Squares of differential operators for a position-dependent mass

(a) On the line, with p = −i d/dx, let H = (1/2)px²p + p² + x⁴ − 2x². Enclose E₀, the infimum of ⟨H⟩.
(b) As in (a), with H = (1/2)px²p + p² + 6x⁴ − 2x².

Bounds are rounded outwards (lower ones down, upper ones up). Gaps and percentages come from the rounded numbers as printed.

(a) H is real, so take ψ real. Products are reduced by parts: ∫fψψ′ = −½∫f′ψ².

The squares
  ‖x²ψ − (9/8)ψ‖² = ⟨x⁴ − (9/4)x² + 81/64⟩
  (1/2)‖xψ′‖² = ⟨(1/2)px²p⟩
  ‖ψ′ + (1/2)xψ‖² = ⟨p² + (1/4)x² − 1/2⟩
add up to ⟨H + 49/64⟩, so E₀ ≥ −49/64 > −0.766.

Mixing xψ′ into the squares does better:
  ‖x²ψ + (7/10)xψ′ − (11/40)ψ‖² = ⟨(49/100)px²p + x⁴ − (53/20)x² + 429/1600⟩
  (1/100)‖xψ′ + (7/4)ψ‖² = ⟨(1/100)px²p + 21/1600⟩
  ‖ψ′ + (4/5)xψ‖² = ⟨p² + (16/25)x² − 4/5⟩
  (1/100)‖xψ‖² = ⟨(1/100)x²⟩
These add up to ⟨H − 83/160⟩, so E₀ ≥ 83/160 > 0.518.

The state e^(−x²/2) has ⟨px²p⟩ = 3/4, ⟨p²⟩ = 1/2, ⟨x⁴⟩ = 3/4 and ⟨x²⟩ = 1/2, so E₀ ≤ 3/8 + 1/2 + 3/4 − 1 = 5/8 = 0.625.

So 0.518 ≤ E₀ ≤ 0.625, a gap of 7.9% of the height above the least value of H's Weyl symbol (1.35). Numerically (uncertified) E₀ ≈ 0.6047. On the same scale the lower bounds −0.766 and 0.518 miss it by 102% and 6.4%, and the upper by 1.5%.

(b) The squares
  6‖x²ψ − (1/3)ψ‖² = ⟨6x⁴ − 4x² + 2/3⟩
  (1/2)‖xψ′‖² = ⟨(1/2)px²p⟩
  ‖ψ′ + (7/5)xψ‖² = ⟨p² + (49/25)x² − 7/5⟩
  (1/25)‖xψ‖² = ⟨(1/25)x²⟩
add up to ⟨H − 11/15⟩, so E₀ ≥ 11/15 > 0.733.

Mixing xψ′ into the squares does better:
  6‖x²ψ + (17/60)xψ′ − (1/10)ψ‖² = ⟨(289/600)px²p + 6x⁴ − (63/10)x² + 23/100⟩
  (11/600)‖xψ′ + (12/11)ψ‖² = ⟨(11/600)px²p + 1/550⟩
  ‖ψ′ + (41/20)xψ‖² = ⟨p² + (1681/400)x² − 41/20⟩
  (39/400)‖xψ‖² = ⟨(39/400)x²⟩
These add up to ⟨H − 20/11⟩, so E₀ ≥ 20/11 > 1.818.

The state e^(−5x²/4) has ⟨px²p⟩ = 3/4, ⟨p²⟩ = 5/4, ⟨x⁴⟩ = 3/25 and ⟨x²⟩ = 1/5, so E₀ ≤ 3/8 + 5/4 + 18/25 − 2/5 = 389/200 = 1.945.

So 1.818 ≤ E₀ ≤ 1.945, a gap of 6.9% of the height above the least value of H's Weyl symbol (1.84). Numerically (uncertified) E₀ ≈ 1.9246. On the same scale the lower bounds 0.733 and 1.818 miss it by 65% and 5.8%, and the upper by 1.1%.